Ground-state bootstrap of a pair of quartic oscillators

On the whole of ℝ², with ħ = 1, H = 0.5p_x² + p_y² + V and
  V = 0.5(x⁴ + y⁴) − 0.25xy.
Bound the ground energy E₀ on both sides.

Bounds, including derived ones, are rounded outwards (lower ones down, upper ones up). Widths, growth factors and percentages come from the printed numbers, and keep two significant digits.

Expanded, V = 0.5x⁴ + 0.5y⁴ − 0.25xy. The ground state is invariant under (x, y) → (−x, −y). The partial derivatives of V are
  V_x = 2x³ − 0.25y
  V_y = 2y³ − 0.25x
Stationarity, ⟨[H, O]⟩ = 0, gives
  O = xp_x: ⟨p_x²⟩ = 2⟨x⁴⟩ − 0.25⟨xy⟩
  O = yp_y: ⟨p_y²⟩ = ⟨y⁴⟩ − 0.125⟨xy⟩
  O = 2xp_y − yp_x: −2⟨x³y⟩ + 4⟨xy³⟩ − 0.5⟨x²⟩ + 0.25⟨y²⟩ = 0
So E₀ = ⟨ε⟩, with ε = 1.5x⁴ + 1.5y⁴ − 0.5xy.

Every state has ⟨O†O⟩ ≥ 0, and the ground state also has ⟨O†[H, O]⟩ ≥ 0, as O cannot lower its energy. For O = ∂_x + W, with a polynomial W, these are ⟨P⟩ ≥ 0 and ⟨N⟩ ≥ 0, where
  P = xV_x + W² − W_x, N = ½V_xx − 2WV_x + 0.5W_x² + W_y², and likewise in the other variables, with their own ⟨p²⟩ from above as the first term of P.

From below:
  O = ∂_x + x − 0.1y: P₁ = 2x⁴ + x² − 0.45xy + 0.01y² − 1
  O = ∂_y − 0.1x + 0.8y: P₂ = y⁴ + 0.01x² − 0.285xy + 0.64y² − 0.8
  ε − 0.5P₁ − P₂ = 0.5x⁴ + 0.5y⁴ − 0.51x² + 0.01xy − 0.645y² + 1.3
This equals 0.94 + vᵀGv, where the positive pivots of G's Gaussian elimination show that it is a sum of squares:
  v = (y², xy, x², 1), G = [0.5, 0, −0.01, −0.3225; 0, 0.02, 0, 0.005; −0.01, 0, 0.5, −0.255; −0.3225, 0.005, −0.255, 0.36], pivots ≈ 0.50, 0.020, 0.50, 0.014
Hence E₀ ≥ 0.94.

From above:
  O = ∂_x + 2.1x: N₃ = −8.4x⁴ + 3x² + 1.05xy + 2.205
  O = ∂_y + 1.7y: N₄ = −6.8y⁴ + 0.85xy + 3y² + 2.89
  −ε − 0.24N₃ − 0.29N₄ = 0.516x⁴ + 0.472y⁴ − 0.72x² + 0.0015xy − 0.87y² − 1.3673
This equals −2.05 + Σ vᵀGv:
  v = (y², x², 1), G = [0.472, 0, −0.4375; 0, 0.516, −0.3635; −0.4375, −0.3635, 0.6827], pivots ≈ 0.47, 0.52, 0.021
  v = (y, x), G = [0.005, 0.00075; 0.00075, 0.007], pivots ≈ 0.0050, 0.0069
Hence E₀ ≤ 2.05.

Give weight 1 to x and y and weight 2 to each momentum. Both conditions, for all O up to a total weight, and stationarity, for products of two such O, form a semidefinite program in the moments. Its least and greatest ⟨H⟩ bound E₀, and its duals are checked exactly. The width between the bounds is relative to the zero-point energy, E₀ − min V ≈ 1.38.

constraints | free moments | lower | upper | width | seconds
⟨V⟩ with position moments only | 8 | −0.0157 | none | — | 0.02
weight 2, without ⟨O†[H, O]⟩ ≥ 0 | 7 | 0.96 | none | — | 0.02
weight 2 (8 operators) | 7 | 0.96 | 2.02 | 0.77 | 0.03
weight 3 (16 operators) | 15 | 1.3647 | 1.418 | 0.039 | 0.05
weight 4 (30 operators) | 24 | 1.368862 | 1.36975 | 6.4×10⁻⁴ | 0.1
weight 5 (50 operators) | 39 | 1.36888170 | 1.3688830 | 9.4×10⁻⁷ | 0.5
weight 6 (80 operators) | 55 | 1.36888174 | 1.36888176 | 1.4×10⁻⁸ | 2

Trial states give E₀ ≤ 1.3718 (Hartree product) and E₀ ≤ 1.36888175 (44 oscillator states a variable). The bootstrap's upper bound passes the first at weight 4.

With constraints left out at weight 4, each bound's distance from the opposite end of the best interval, [1.36888174, 1.36888175], grows by the factor in brackets:

restriction | lower | upper
momenta appear in no product | 1.3589 (×510) | 2.00 (×730)
no product of two momenta | 1.36871 (×8.7) | 1.36977 (×1.0)
⟨O†O⟩ only without momenta | 1.02 (×18000) | 1.50 (×150)
⟨O†[H, O]⟩ ≥ 0 only to weight 3, stationarity kept | 1.3647 (×210) | 1.418 (×57)
⟨O†O⟩ only to weight 3 | 1.3647 (×210) | 1.386 (×20)

The same constraints bound other means. The further columns are uncertified.

mean of | certified at weight 4 | a loose optimum at weight 2, without ⟨O†[H, O]⟩ ≥ 0 | Hartree product state
x² | [0.3625, 0.3637] | 0.5071 | 0.36
y² | [0.4563, 0.4577] | 0.64 | 0.46
xy | [0.02293, 0.02344] | 0.062 | 0 within 10⁻⁴
x⁴ | [0.35612, 0.35638] | 0.2571 | 0.35
p_x² | [0.70646, 0.70693] | 0.50 | 0.71

The loose optimum has ⟨x⁴⟩/⟨x²⟩² = 1.00, as if |x| took a single value, while the true ratio is in [2.692, 2.713]. The covariance of x and y is in [0.02293, 0.02344], so they are correlated. A Gaussian with variances 0.35 and 0.44 gives E₀ ≤ 1.3995, above the best upper bound by 2.2% of the zero-point energy.